Three different atoms in a one-dimensional trap

Atoms A, B and C of masses 4, 2 and 1 move on a continuous line, each in a harmonic trap with ħ = ω = 1. Pairs repel by gδ(x − x′), with g(AB) = 5, g(AC) = 2 and g(BC) = 5. E is the third level of odd parity of the internal motion, without the centre of mass's ½.

Bounds are rounded outwards (lower ones down, upper ones up). Gaps come from the printed numbers.

In mass-scaled coordinates this is a plane oscillator, where a pair of reduced mass μ makes a δ line of strength γ = g√μ: 5√(4/3) = 5.7735 for AB, 2√(4/5) = 1.7889 for AC and 5√(2/3) = 4.0825 for BC. Each ordering fills a wedge of angle φ, with cos²φ = (4/3) × (4/5)/4² = 1/15 (75.037°) for BAC, cos²φ = (4/3) × (2/3)/2² = 2/9 (61.874°) for ABC and cos²φ = (4/5) × (2/3)/1² = 8/15 (43.089°) for ACB. Free levels are 2, 2, 4, 4, 4, 4, 6, 6, …, and hard cores on all three pairs give 1 + 180°/43.089° in ACB, so 4 ≤ E ≤ 5.178.

Weinstein weakens each line by letting it act on only n Hermite modes. With G their free resolvent, each negative eigenvalue of 1/γ + G(ε) is a level lifted above ε. One mode for each line lifts this level by less than 0.01.

Rayleigh–Ritz with polynomials in each wedge's polar coordinates gives upper bounds. Gaps are relative to the shift from 4, about 0.348.
n | trial functions | lower | upper | gap | time
1 | hard cores | 4.00 | 5.18 | 339% | 0.13 s
2 | 18 | 4.34 | 4.55 | 60% | 0.15 s
4 | 60 | 4.34790 | 4.34809 | 0.055% | 0.17 s
8 | 126 | 4.3479674 | 4.3479770 | 0.0028% | 0.26 s
16 | 270 | 4.3479753 | 4.3479768 | 0.00043% | 0.54 s
32 | 432 | 4.34797649 | 4.34797676 | 7.8×10⁻⁵% | 1.3 s
So 4.34797649 ≤ E ≤ 4.34797676. Eight modes give 4.148 without AB (whose trial ⟨V⟩ is 0.001), 4.006 without AC (whose trial ⟨V⟩ is 0.265) and 4.181 without BC (whose trial ⟨V⟩ is 0.087).

The same methods enclose the other low levels of this symmetry.
level | free | bounds (lower at n = 8) | all cores hard
lowest | 2 | [2.950173, 2.950207] | 1 + 180°/75.037° ≈ 3.399 in BAC
second | 2 | [3.495399, 3.495478] | 1 + 180°/61.874° ≈ 3.909 in ABC
fourth | 4 | [4.89248, 4.89260] | 3 + 180°/75.037° ≈ 5.399 in BAC
fifth | 4 | [5.383898, 5.383927] | 1 + 360°/75.037° ≈ 5.798 in BAC
sixth | 4 | [5.42240, 5.42273] | 3 + 180°/61.874° ≈ 5.909 in ABC

Scaling all couplings:
g(AB), g(AC), g(BC) | lower at n = 16 | upper
0.5, 0.2, 0.5 | 4.0302980 | 4.0302981
2.5, 1, 2.5 | 4.1650121 | 4.1650126
10, 4, 10 | 4.6270699 | 4.6270717
50, 20, 50 | 5.0543541 | 5.0543544